Raising a lower bound one Pauli string at a time: 6 electrons in 6 orbitals of the molecule O=N[SiH3] with its N–Si bond stretched to 4.40 Å

The molecule H₃NOSi (SMILES O=N[SiH3]), with its N–Si bond stretched from 1.74 to 4.40 Å. Bond lengths in Å: O–N 1.21; Si–H4, Si–H5 1.46. We keep 6 electrons in 6 localized RHF/6-31G* orbitals, and freeze the other 26. Filled in the mean field: 1 = σ(Si–H4), 2 = σ(Si–H5), 3 = σ(N–Si). Empty: 4 = σ*(O–N–Si), 5 = σ*(Si–H4), 6 = σ*(Si–H5).

We keep only the states in which each of the orbital pairs (1, 5), (2, 6) and (3, 4) holds one up and one down electron. Each electron is then a qubit, which is 0 in the first orbital of its pair and 1 in the second. Qubits 1, 2 and 3 are the pairs' up electrons, and 4, 5 and 6 their down electrons. Leaving out states can only raise the energy, so a lower bound for these qubits is not one for the whole active space. In Pauli strings, with rounded coefficients in millihartree and without its constant or any very small terms, H is defined as the average of this sum and its image under the exchange of qubits 1 ↔ 4, 2 ↔ 5 and 3 ↔ 6:
9 X1 − 627 Z1 + 9 X2 − 627 Z2 − 78 X3 − 145 Z3 + 4 X1X2 + 9 X1Z2 + 9 Z1X2 − 2 Z1Z2 − 17 X1X3 − 3 X1Z3 + 116 X1X4 − 7 X1Z4 + 15 Z1Z4 + 15 X1X5 + 2 X1Z5 + 2 Z1X5 − 6 Z1Z5 − 29 X1X6 − 9 X1Z6 − 17 X2X3 − 3 X2Z3 + 116 X2X5 − 7 X2Z5 + 15 Z2Z5 − 29 X2X6 − 9 X2Z6 + 154 X3X6 + 73 X3Z6 + 13 Z3Z6

E₀ is the lowest eigenvalue of this H. Its energy is linear in the moments, the expectation values of Pauli strings. As H is real, we can take the state to be real, so that strings with an odd number of Y's have moment zero. We also average the state over the exchange, so that a string and its image have the same moment. Minimizing ⟨H⟩ over all values of the moments that meet a chosen set of necessary conditions is a semidefinite program, and gives a lower bound (the moment or sum-of-squares hierarchy, or bootstrap).

The conditions that we impose are:
- Box bounds: every moment is within ±1.
- The square O†O has ⟨O†O⟩ ≥ 0 for every real combination O of the operators in a chosen basis, so that their moment matrix ⟨A†B⟩ is positive semidefinite. The basis can hold 1 and any string on one or two qubits, times i if it has an odd number of Y's. Products follow from X² = Y² = Z² = 1, XY = iZ, YZ = iX and ZX = iY. A moment enters the program when it first appears in H or in a condition, so a larger basis can bring new unknowns. So we test a candidate on the known part of its matrix, leaving out the operators whose products with it are new moments.

This H is small enough to diagonalize, so we do that first. To make a trial state, we take the main kets of the exact lowest state, and optimize and round their amplitudes. This trial state, which we don't normalize, gives an upper bound. Its kets give the qubits in order, with Z = 1 on 0 and Z = −1 on 1.
ψ = 100|000000⟩ − 46|001001⟩ − 9|001000⟩ − 9|100100⟩ − 9|010010⟩ − 9|000001⟩ + 4|101101⟩ + 4|011011⟩ + |001100⟩ + |001010⟩ + |100001⟩ + |010001⟩
Its energy is U ≈ −1456.222, and its correlation energy, counted from its first ket, is 92. By the gap we mean U minus the lower bound, and by a gain or loss a rise or fall of the lower bound. We also use E₀ to judge our progress and decide when to stop.

We start with these operators in the basis:
Basis: 1, X1, Z1, X2, Z2, X3, Z3, X4, Z4, X5, Z5, X6, Z6
The bound is then −1789.

At each step we look for single operators or small groups that would rule out the current minimizer, and shortlist them, mainly by cheap estimates that use ψ. We try each candidate by solving again, and keep the one that raises the bound most per operator. Those that we show or work through are picked afterwards: the winner, and a sample that favours large gains and violations. Choices are made before rounding, and ties or very near ties are broken arbitrarily. Gains, losses and computed bounds follow from the rounded gaps, so a very small gain or loss shows as zero. Moments, matrix entries, weights and other diagnostics are each rounded from unrounded values, so they can disagree in the last digits, or show as zero when small. Numbers are computed in floating point unless they are called proved. Proved bounds are rounded outwards, and the windows between them come from the printed numbers, as do percentages. By the minimizer we mean the optimal moments, taken near their analytic centre if they aren't unique.

The dual solution is a certificate: it writes ⟨H⟩ as the bound plus nonnegative terms, such as weighted squares. A term's slack is its value in ψ, so the slacks add up to the gap and show where the bound, or ψ, falls short. In a tight certificate, an operator's square can therefore have a large weight only if the operator nearly annihilates ψ. A certificate's split into squares isn't unique, so squares that we quote in different places can come from different splits. If a square averages to −v at the minimizer, forcing it up to zero should raise the bound by about kv²/2, where k is its stiffness. A new operator often gains more than that, since it allows other squares too. One extra solve gives the stiffness of every square: 1/k = gᵀ(∇²Φ)⁻¹g, where g is the gradient of that average with respect to the independent moments, and Φ = −μ Σ log det is the interior-point solver's barrier, summed over the blocks and scalar inequalities, at the central path's point with μ = gap/200. These estimates can be a poor guide, so we leave them out of a step's table, or its set of worked examples, if that has an estimate far above the gap.

Step 1. The gap is 333. We try 29 candidates, and show 8.
(a) The minimizer has ⟨X1X4⟩ = −1.00 (−0.17 in ψ; coefficient 116 in ⟨H⟩, counting every term with this moment) and ⟨Z1Z2⟩ = 1. For O = Z1 − 0.7 Z2 + 0.7 iY1X4,
⟨O†O⟩ = 1.98 − 1.4⟨Z1Z2⟩ + 1.4⟨X1X4⟩ = 1.98 − 1.40 − 1.40 = −0.82, against 0.38 in ψ.
Adding iY1X4 would bring in the new moment ⟨Y1Y4⟩, and give the enlarged matrix the lowest eigenvalue −0.55, whose eigenvector's square has stiffness 3700, which suggests a gain of 560, except that a gain can't exceed the gap. It gains 109.
(b) The minimizer has ⟨X1X2⟩ = 1 (0.00 in ψ; coefficient 4 in ⟨H⟩) and ⟨Z1⟩ = 1.00. For O = X1 + 0.7 iY1 − 0.7 X2,
⟨O†O⟩ = 1.98 − 1.4⟨Z1⟩ − 1.4⟨X1X2⟩ = 1.98 − 1.40 − 1.40 = −0.82, against 0.60 in ψ.
Adding iY1 would give eigenvalue −0.55 and stiffness 170, so we expect 26. It gains 126.
Gains from other candidates: iY2 → 126; iY4 → 126; iZ1Y5 → 114; Z2X5 → 109; iY4Z5 → 115; Y5Y6 and Z5Z6 → 19.
We keep iY1. To see why iY1 and X1 go together, note that iY1|000000⟩ = −X1|000000⟩. So this ket of ψ is annihilated by iY1 + X1. Its square averages to 0.031 in ψ, against 1.0 for iY1 alone. The new certificate has iY1 in the square of X1 + 0.98 iY1 + 0.21 X4 − 0.2 Z1 + …, with weight 280.

Step 2. The gap is 206.5. We try 29 candidates, and show 14.
Terms with most slack, taking at most one from each block: the square of X5 + X2 − 0.15 X6 − 0.15 X3 + … with weight 60 has 99.
(a) The minimizer has ⟨X2X5⟩ = −1 (−0.17 in ψ; coefficient 116 in ⟨H⟩) and ⟨Z2Z6⟩ = 0.99 (0.63 in ψ). For O = X2 + 0.7 X5 + 0.7 iY2Z6,
⟨O†O⟩ = 1.98 + 1.4⟨X2X5⟩ − 1.4⟨Z2Z6⟩ = 1.98 − 1.40 − 1.39 = −0.81, against 0.85 in ψ.
Adding iY2Z6 would bring in the new moments ⟨Y2Y6⟩ and ⟨Y1Y2Z6⟩, and give eigenvalue −0.49 and stiffness 620, so we expect 74. It gains 67.6.
(b) The minimizer has ⟨Z2⟩ = 1. For O = X2 + 0.7 iY2 + 0.7 X5,
⟨O†O⟩ = 1.98 − 1.4⟨Z2⟩ + 1.4⟨X2X5⟩ = 1.98 − 1.40 − 1.40 = −0.82, against 0.36 in ψ.
Adding iY2 would bring in the new moment ⟨Y1Y2⟩, and give eigenvalue −0.52 and stiffness 300, so we expect 41. It gains 117.7.
Gains from other candidates: iY5 → 117.7; X1X2 and iY1X2 → 1.1; X1X5 and iX1Y5 → 1.1; iZ1Y5 → 84.9; iX2Y5 → 106.3; X2Z5 → 106.1; iY2X5 → 106.3; Z2X5 → 106.1; iY3X6 → 66.4; Z3X6 → 75.0; iY5Z6 → 68.7; iZ5Y6 → 73.3.
We keep iY2. Note that iY2|000000⟩ = −X2|000000⟩. So this ket of ψ is annihilated by iY2 + X2. Its square averages to 0.031 in ψ, against 1.0 for iY2 alone. The new certificate has iY2 in the square of X2 + 0.98 iY2 + 0.2 X5 − 0.05 X6 + …, with weight 292.

In tables, O combines the new operators, and perhaps some already in the basis, so that its square has a negative average at the minimizer.

Step 3. The gap is 88.8. We try 29 candidates, and show 9.
The off-diagonal moments that lower the minimizer's energy most, relative to ψ, are ⟨X3X6⟩ = −0.98 (−0.74 in ψ; coefficient 154 in ⟨H⟩), ⟨X1X4⟩ = −0.200 (−0.174 in ψ; coefficient 116 in ⟨H⟩) and ⟨X2X5⟩ = −0.200 (−0.174 in ψ; coefficient 116 in ⟨H⟩).
The minimizer has ⟨Z3⟩ = 1.00 (0.64 in ψ) and ⟨X3X6⟩ = −0.98 (−0.74 in ψ; coefficient 154 in ⟨H⟩). For O = X3 + 0.7 X6 − 0.7 X3Z6,
⟨O†O⟩ = 1.98 + 1.4⟨X3X6⟩ − 1.4⟨Z3⟩ = 1.98 − 1.37 − 1.40 = −0.79, against 0.050 in ψ.
Adding X3Z6 would bring in 8 new moments. It gains 75.1.
Other candidates:
add | O | ⟨O†O⟩ | in ψ | gain
iY3 | X3 + 0.7 iY3 + 0.7 X6 | −0.79 | 0.050 | 75.0
iY1X4 | Z1 − Z5 + 0.2 iY1X4 | −0.037 | 0.033 | 0.1
X2X5 | Z2 + Z5 − 0.4 X2X5 − 2 | −0.16 | 0.007 | 1.2
iY2X5 | Z2 − Z4 + 0.2 iY2X5 | −0.037 | 0.033 | 0.1
X3X6 | Z3 − X3X6 − 1.4 | −1.6 | 0.10 | 57.1
iX3Y6 | Z6 + 0.7 iX3Y6 − 0.7 | −0.79 | 0.050 | 66.2
iY3X6 | Z3 + 0.7 iY3X6 − 0.7 | −0.79 | 0.050 | 66.2
Z3X6 | X6 + 0.7 X3 − 0.7 Z3X6 | −0.79 | 0.050 | 75.1
We keep X3Z6.

Step 4. The gap is 13.73. We try 30 candidates, and show 8.
Terms with most slack: the square of Z6 + 0.99 Z3 + 0.41 X3 − 1.19 + … with weight 4.8 has 9.8.
(a) The minimizer has ⟨Z3Z6⟩ = −0.28 (0.97 in ψ), ⟨Z3⟩ = 0.60 and ⟨X3X6⟩ = −0.80. For O = X3 + 0.6 iY3 + 0.6 X6 − 0.6 X3Z6,
⟨O†O⟩ = 2.08 − 2.4⟨Z3⟩ + 1.2⟨X3X6⟩ + 0.72⟨Z3Z6⟩ = 2.08 − 1.44 − 0.96 − 0.20 = −0.52, against 0.36 in ψ.
Adding iY3 would bring in the new moments ⟨Y1Y3⟩ and ⟨Y2Y3⟩. It gains 10.51.
(b) The minimizer has ⟨Z1Z5⟩ = 0.998 (0.969 in ψ) and ⟨X1X4⟩ = −0.20. For O = Z2 − Z4 − 0.2 iX1Y4,
⟨O†O⟩ = 2.04 − 2⟨Z1Z5⟩ + 0.4⟨X1X4⟩ = 2.040 − 1.996 − 0.080 = −0.036, against 0.033 in ψ.
Adding iX1Y4 would bring in the new moments ⟨Y1Y4⟩ and ⟨X1Y2Y4⟩. It gains 0.14.
Gains from other candidates: iY6 → 0.10; Z1Z2 → 0.16; Z1X4 and iZ1Y4 → 1.19; Z2Z5 → 0.61; X3X6 → 10.48; Z3Z6 → 6.18.
We keep iY3.

Step 5. The gap is 3.22. We try 30 candidates, and show 10.
(a) The minimizer has ⟨Z1Z4⟩ = 0.92 (1.00 in ψ), ⟨Z1⟩ = 0.979 and ⟨X1X4⟩ = −0.20. For O = Z1 + Z4 − 0.4 X1X4 − 2,
⟨O†O⟩ = 6.16 + 2⟨Z1Z4⟩ − 8⟨Z1⟩ + 1.6⟨X1X4⟩ = 6.160 + 1.840 − 7.832 − 0.320 = −0.152, against 0.007 in ψ.
Adding X1X4 would bring in 5 new moments, and give eigenvalue −0.025 and stiffness 9400, so we expect 2.9. It gains 1.17.
(b) The minimizer has ⟨Z1Z5⟩ = 1.000 (0.969 in ψ) and ⟨X2X5⟩ = −0.20. For O = Z2 − Z4 + 0.2 iY2X5,
⟨O†O⟩ = 2.04 − 2⟨Z1Z5⟩ + 0.4⟨X2X5⟩ = 2.040 − 2.000 − 0.080 = −0.040, against 0.033 in ψ.
Adding iY2X5 would bring in the new moments ⟨Y2Y5⟩, ⟨Y1Y2X5⟩ and ⟨Y2Y3X5⟩, and give eigenvalue −0.023 and stiffness 540, so we expect 0.14. It gains 0.12.
Gains from other candidates: iY4 → 0.00; iX1Y4 → 0.13; X1Z4 → 1.17; Z1Z4 → 0.61; iZ2Y4 → 0.07; X2X5 → 1.17; Z2Z5 → 0.61; Z3X6 → 0.04.
We keep X1X4.

Step 6. The gap is 2.052. We try 29 candidates, and show 7.
Terms with most slack: the square of Z2 + 0.99 Z5 + 0.52 X1 − 1.7 + … with weight 7.6 has 1.0.
(a) The minimizer has ⟨Z2Z5⟩ = 0.92 (1.00 in ψ), ⟨Z2⟩ = 0.980 and ⟨X2X5⟩ = −0.20. For O = X2 + 0.5 iY2 − 0.5 X2Z5 + 0.2 X5,
⟨O†O⟩ = 1.54 − 2⟨Z2⟩ + 0.4⟨X2X5⟩ + 0.5⟨Z2Z5⟩ = 1.540 − 1.960 − 0.080 + 0.460 = −0.040, against 0.0018 in ψ.
Adding X2Z5 would bring in 10 new moments, and give eigenvalue −0.025 and stiffness 8600, so we expect 2.7, except that a gain can't exceed the gap. It gains 0.850.
(b) The minimizer has ⟨X1Z3X4⟩ = −0.59 (−0.11 in ψ; coefficient 0 in ⟨H⟩) and ⟨Z1⟩ = 0.98. For O = X1 + 0.9 iY1 + 0.5 X4Z6,
⟨O†O⟩ = 2.06 − 1.8⟨Z1⟩ + ⟨X1Z3X4⟩ = 2.06 − 1.76 − 0.59 = −0.29, against 0.17 in ψ.
Adding X4Z6 would bring in 6 new moments, and give eigenvalue −0.16 and stiffness 0.39, so we expect 0.005. It gains 0.010. The new minimizer satisfies this square mainly by moving ⟨X1Z3X4⟩ from −0.59 to −0.12.
Gains from other candidates: iX1Y4 → 0.023; iY1X4 → 0.023; X2X5 → 0.849; X2Z5 and iY2Z5 → 0.867; Z4Z6 → 0.005.
We keep X2Z5. Note that X2Z5|000000⟩ = X2|000000⟩. So this ket of ψ is annihilated by X2Z5 − X2. Its square averages to 0.031 in ψ, against 1.0 for X2Z5 alone. The new certificate has X2Z5 in the square of X2 + 0.51 iY2 − 0.48 X2Z5 + 0.18 X5 + …, with weight 29.

Step 7. The gap is 1.202. We try 29 candidates, and show 11.
(a) The minimizer has ⟨X1Z2X4⟩ = 0.00 (−0.17 in ψ; coefficient 0 in ⟨H⟩), ⟨Z1⟩ = 0.98, ⟨Z2⟩ = 0.98 and ⟨X1X4⟩ = −0.18. For O = X1 + X4 + 0.9 iY1 − 0.9 Z2X4,
⟨O†O⟩ = 3.62 + 2⟨X1X4⟩ − 1.8⟨Z1⟩ − 1.8⟨X1Z2X4⟩ − 1.8⟨Z2⟩ = 3.62 − 0.36 − 1.76 + 0.00 − 1.76 = −0.26, against 0.042 in ψ.
Adding Z2X4 would bring in 7 new moments, and give eigenvalue −0.078 and stiffness 400, so we expect 1.2. It gains 0.238.
(b) The minimizer has ⟨Z1Z5⟩ = 1.000 (0.969 in ψ). For O = Z1Z5 − 0.2 X1X4 − 1,
⟨O†O⟩ = 2.04 − 2⟨Z1Z5⟩ + 0.4⟨X1X4⟩ = 2.040 − 2.000 − 0.072 = −0.032, against 0.033 in ψ.
Adding Z1Z5 would bring in 8 new moments, and give eigenvalue −0.019 and stiffness 2500, so we expect 0.45. It gains 0.201.
Gains from other candidates: iY1Z2 → 0.239; iZ1Y2 → 0.239; iX1Y4 → 0.240; iY1X4 → 0.240; iY1Z5 → 0.249; iY1Z5, X4Z5 and X4Z6 → 0.265; iX2Y5 → 0.212; iY2X5 → 0.213; iZ3Y6 → 0.015.
We keep iY1Z5.

With 7 operators added, the bound is −1457.175 and the gap is 0.953. We stop here, because little is left to gain in this way.

Putting every allowed operator into the basis would leave a gap of 0.763.

To see which of the first 6 choices still matter, we take each out of the final basis in turn:
operators | gain when added | loss if removed now
iY1 | 126 | 5.31
iY2 | 117.7 | 11.04
X3Z6 | 75.1 | 10.59
iY3 | 10.51 | 10.49
X1X4 | 1.17 | 1.062
X2Z5 | 0.850 | 1.068

The sum-of-squares certificate for the conditions that we chose, rounded to rational numbers and verified in exact arithmetic, proves E₀ ≥ −1457.175. These are some of its main squares:
weight | operator | slack
323 | X2 + 0.93 iY2 + 0.18 X5 − 0.05 X2Z5 + … | 0.37
290 | X1 + 0.97 iY1 + 0.18 X4 − 0.05 X6 + … | 0.37
106 | X3 + 0.72 X6 − 0.45 X3Z6 + 0.29 Z6 + … | 0.14
10 | Z1 + 0.72 Z4 − 0.32 X1X4 − 1.75 + … | 0.03
6.8 | X2Z5 + iY2 − 0.09 Z2 + 0.13 + … | 0.03
2.7 | X3Z6 + 0.97 iY3 − 0.1 Z4 + 0.39 + … | 0.01
Note that X2|000000⟩ = −iY2|000000⟩. So this ket of ψ is annihilated by X2 + iY2. Its square averages to 0.031 in ψ, against 1.0 for X2 alone.

With the trial state, we have proved −1457.175 ≤ E₀ ≤ −1456.221, a window of 0.954, or 1.0% of ψ's correlation energy. Our earlier diagonalization gave E₀ ≈ −1456.984, so the lower bound is off by 0.191 and the upper by 0.763.